Sobolev-type inequalities for a Coulomb-plus-linear potential in three dimensions

(a) A particle in three dimensions has H = −∇² + V with V = 9r − 4/r (ħ²/2m = 1). E₀ is its lowest energy. Bound E₀ from below by integrals over the classically allowed region.
(b) E₀ is its lowest energy with angular momentum ℓ = 1. The rest is as in (a).

Bounds are rounded outwards (lower ones down, upper ones up), and integrals are rounded up. Gaps and percentages come from the rounded numbers as printed.

(a) The ground state has no node, so work among radial states. Here ∇²ψ = ψ″ + 2ψ′/r, with weight r².

On the line, a well −v binds with energy at most κ², where κ^(2p − 1) = Cₚ∫vᵖ, C₁ = 1/2, C₂ = 3/16 and C₃ = 5/36 (Keller's sharp form of Sobolev's inequality). In the variable ln r, H ≥ μ says that the well r²(μ − V) binds with κ ≤ 1/2. V increases, so for μ = V(R) it is enough that Cₚ∫r^(2p − 1)(μ − V)ᵖ dr over (0, R) is at most (1/2)^(2p − 1).

With r = Rs, μ − V = a(1 − s) + b(1/s − 1), where a = 9R and b = 4/R. Let Iₚ = ∫r^(2p − 1)(μ − V)ᵖ over (0, R).

I₁ = R²(a/6 + b/2) = 3R³/2 + 2R. At R = 0.43, with each term rounded up, that is at most 0.1193 + 0.86 = 0.9793, within the allowed 1, so E₀ ≥ 9·0.43 − 4/0.43 = −23359/4300 > −5.433.

I₂ = R⁴(a²/60 + ab/15 + b²/12) = 27R⁶/20 + 12R⁴/5 + 4R²/3. At R = 0.55, with each term rounded up, that is at most 0.0374 + 0.2197 + 0.4034 = 0.6605, within the allowed 2/3, so E₀ ≥ 9·0.55 − 4/0.55 = −511/220 > −2.323.

I₃ = R⁶(a³/504 + 3a²b/280 + 3ab²/140 + b³/60) = 81R⁹/56 + 243R⁷/70 + 108R⁵/35 + 16R³/15. At R = 0.48, with each term rounded up, that is at most 0.002 + 0.0204 + 0.0787 + 0.118 = 0.2191, within the allowed 9/40, so E₀ ≥ 9·0.48 − 4/0.48 = −301/75 > −4.014.

Upper bound. The mean energy of any trial state is at least E₀. The state ψ = e^(−ar) has ⟨rⁿ⁺¹⟩/⟨rⁿ⟩ = (n + 3)/(2a), and kinetic energy a². So ⟨H⟩ = a² + 27/(2a) − 4a, which has a minimum near a = 2.84, and a = 3 gives E₀ ≤ 9 + 9/2 − 12 = 3/2 = 1.5.

A more flexible state does better. Take ψ = (1 + 3r)φ with φ = e^(−4r), so that ψ′/φ = −12r − 1. Averaging over the normalized φ², ⟨rⁿ⁺¹⟩/⟨rⁿ⟩ = (n + 3)/8, so ⟨1/r⟩ = 4, ⟨r⟩ = 3/8, ⟨r²⟩ = 3/16 and ⟨r³⟩ = 15/128. Then
  norm = ⟨9r² + 6r + 1⟩ = 27/16 + 9/4 + 1 = 79/16
  kinetic = ⟨144r² + 24r + 1⟩ = 27 + 9 + 1 = 37
  potential = ⟨81r³ + 54r² − 27r − 24 − 4/r⟩ = 1215/128 + 81/8 − 81/8 − 24 − 16 = −3905/128
and E₀ ≤ (37 − 3905/128)/(79/16) = 831/632 < 1.315.

So −2.323 ≤ E₀ ≤ 1.315, a gap of 46% of the kinetic energy (7.83). Numerically (uncertified) E₀ ≈ 1.2920. On the same scale the lower bounds −5.433, −2.323 and −4.014 miss it by 86%, 46% and 68%, and the upper bounds 1.500 and 1.315 by 2.7% and 0.29%.

(b) Writing ψ = rYf(r), with Y a spherical harmonic, makes f a radial function in 5 dimensions, with ∇²f = f″ + 4f′/r and weight r⁴.

In the variable ln r, H ≥ μ says that the well r²(μ − V) binds with κ ≤ 3/2. V increases, so for μ = V(R) it is enough that Cₚ∫r^(2p − 1)(μ − V)ᵖ dr over (0, R) is at most (3/2)^(2p − 1).

With r = Rs, μ − V = a(1 − s) + b(1/s − 1), where a = 9R and b = 4/R.

I₁ = R²(a/6 + b/2) = 3R³/2 + 2R. At R = 0.9, with each term rounded up, that is at most 1.094 + 1.8 = 2.894, within the allowed 3, so E₀ ≥ 9·0.9 − 4/0.9 = 329/90 > 3.65.

I₂ = R⁴(a²/60 + ab/15 + b²/12) = 27R⁶/20 + 12R⁴/5 + 4R²/3. At R = 1.34, with each term rounded up, that is at most 7.82 + 7.74 + 2.4 = 17.96, within the allowed 18, so E₀ ≥ 9·1.34 − 4/1.34 = 30401/3350 > 9.07.

I₃ = R⁶(a³/504 + 3a²b/280 + 3ab²/140 + b³/60) = 81R⁹/56 + 243R⁷/70 + 108R⁵/35 + 16R³/15. At R = 1.3, with each term rounded up, that is at most 15.34 + 21.79 + 11.46 + 2.35 = 50.94, within the allowed 2187/40, so E₀ ≥ 9·1.3 − 4/1.3 = 1121/130 > 8.62.

Upper bound. The state f = e^(−a²r²/2) has ⟨rⁿ⁺²⟩/⟨rⁿ⟩ = (n + 5)/(2a²) and ⟨r⟩ = 8/(3√π·a), and kinetic energy 5a²/2. So ⟨H⟩ = 5a²/2 + 24/(√π·a) − 16a/(3√π), which has a minimum near a = 1.63, and a = 5/3 gives E₀ ≤ 125/18 + 72/(5√π) − 80/(9√π) < 10.06.

A more flexible state does better. Take f = (1 + 9r)φ with φ = e^(−15r/4), so that f′/φ = 21/4 − 135r/4. Averaging over the normalized φ², ⟨rⁿ⁺¹⟩/⟨rⁿ⟩ = 2(n + 5)/15, so ⟨1/r⟩ = 15/8, ⟨r⟩ = 2/3, ⟨r²⟩ = 8/15 and ⟨r³⟩ = 112/225. Then
  norm = ⟨81r² + 18r + 1⟩ = 216/5 + 12 + 1 = 281/5
  kinetic = ⟨18225r²/16 − 2835r/8 + 441/16⟩ = 1215/2 − 945/4 + 441/16 = 6381/16
  potential = ⟨729r³ + 162r² − 315r − 72 − 4/r⟩ = 9072/25 + 432/5 − 210 − 72 − 15/2 = 7989/50
and E₀ ≤ (6381/16 + 7989/50)/(281/5) < 9.94.

So 9.07 ≤ E₀ ≤ 9.94, a gap of 13% of the kinetic energy (6.69). Numerically (uncertified) E₀ ≈ 9.888. On the same scale the lower bounds 3.65, 9.07 and 8.62 miss it by 93%, 12% and 19%, and the upper bounds 10.06 and 9.94 by 2.6% and 0.78%.